Quenched free energy of a disordered frustrated Ising chain

Ising spins ± sit on an infinite chain. A step adds a spin, with weight x if it equals the last one, times y if it differs from the one before that. Steps are independently of type A with y = 1, B with y = 6 or C with y = 4, equally likely, and x = 4 throughout. Bound γ = lim ⟨ln Z⟩/N = −βf per step.

Bounds are rounded outwards (lower ones down, upper ones up), as are the least and greatest ratios below. Gaps come from the printed numbers.

The state is the last two spins, equal or not. From the old state (row) to the new (column), the transfer matrices are A = [4 1; 4 1], B = [4 6; 24 1] and C = [4 4; 16 1].

By Jensen, averaging Z itself bounds γ from above: (1/3)A + (1/3)B + (1/3)C = [12 11; 44 3]/3 has the characteristic polynomial 9λ² − 45λ − 448 and top eigenvalue (15 + √2017)/6 ≈ 9.9852, so γ ≤ 2.3012. Multiplying each type's matrix by some c > 0 only adds ⟨ln c⟩ to γ, but can improve this annealed bound (Morita). Annealing shifts the types' frequencies to 0.159, 0.486 and 0.355, and c = (9, 3, 4) counters that. It gives [64 43; 172 16]/3, with eigenvalue (40 + 2√1993)/3 ≈ 43.0954, and subtracting (1/3) ln 9 + (1/3) ln 3 + (1/3) ln 4 leaves γ ≤ 2.2028. Such weights on runs of 2 and 3 steps give 2.202479 and 2.202437. From below, ln Z is convex in the entries' logarithms, so each entry may be replaced by its geometric mean: [4 2.884; 11.54 1] has eigenvalue 8.4608, and γ ≥ 2.1354.

End the product of matrices with the column e = (2, 3), which doesn't change γ. A step M after the k steps W multiplies Z by a weighted mean of the ratios of WMe's components to We's, whatever came earlier. So the mean logarithms of the least and greatest ratio bound γ.
k = 0: Ae = (11, 11): 11/3 to 11/2; Be = (26, 51): 13 to 17; Ce = (20, 35): 10 to 35/3. So (1/3) ln(11/3) + (1/3) ln 13 + (1/3) ln 10 ≤ γ ≤ (1/3) ln(11/2) + (1/3) ln 17 + (1/3) ln(35/3), or 2.055 ≤ γ ≤ 2.332.
k = 1: AAe = (55, 55): 5; ABe = (155, 155): 155/11; ACe = (115, 115): 115/11; BAe = (110, 275): 55/13 to 275/51; BBe = (410, 675): 225/17 to 205/13; BCe = (290, 515): 515/51 to 145/13; CAe = (88, 187): 22/5 to 187/35; CBe = (308, 467): 467/35 to 77/5; CCe = (220, 355): 71/7 to 11. So 2.147 ≤ γ ≤ 2.252.
k = 2: AAAe = (275, 275): 5; AABe = (775, 775): 155/11; AACe = (575, 575): 115/11; ABAe = (715, 715): 143/31; ABBe = (2315, 2315): 463/31; ABCe = (1675, 1675): 335/31; ACAe = (539, 539): 539/115; ACBe = (1699, 1699): 14.773 to 14.774; ACCe = (1235, 1235): 247/23; BAAe = (550, 1375): 5; BABe = (1550, 3875): 155/11; BACe = (1150, 2875): 115/11; BBAe = (2090, 2915): 583/135 to 209/41; BBBe = (5690, 10515): 569/41 to 701/45; BBCe = (4250, 7475): 425/41 to 299/27; BCAe = (1474, 2299): 4.464 to 737/145; BCBe = (4034, 7859): 13.910 to 15.261; BCCe = (3010, 5635): 301/29 to 10.942; CAAe = (440, 935): 5; CABe = (1240, 2635): 155/11; CACe = (920, 1955): 115/11; CBAe = (1540, 2035): 4.357 to 5; CBBe = (4340, 7235): 155/11 to 15.493; CBCe = (3220, 5155): 115/11 to 11.039; CCAe = (1100, 1595): 319/71 to 5; CCBe = (3100, 5395): 155/11 to 1079/71; CCCe = (2300, 3875): 115/11 to 775/71. The unrounded ratios give 2.181 ≤ γ ≤ 2.224.

Gaps are relative to the plain annealed bound's excess over the last row's midpoint, 0.0988.
k | sequences | γ ≥ | γ ≤ | gap | time
2 | 27 | 2.181 | 2.224 | 44% | <0.01 s
3 | 81 | 2.194 | 2.211 | 17% | <0.01 s
4 | 243 | 2.1991 | 2.2058 | 6.8% | <0.01 s
5 | 729 | 2.2011 | 2.2037 | 2.6% | <0.01 s
6 | 2,187 | 2.2019 | 2.2030 | 1.1% | 0.01 s
7 | 6,561 | 2.20221 | 2.20263 | 0.43% | 0.04 s
8 | 19,683 | 2.20234 | 2.20251 | 0.17% | 0.1 s
10 | 177,147 | 2.202410 | 2.202437 | 0.027% | 1 s

The periodic chain ABC = [560 185; 560 185] grows at 2.2045 per step, above γ. Long pure stretches, with eigenvalues 5, (5 + 3√65)/2 and (5 + √265)/2, give 2.2182, above γ.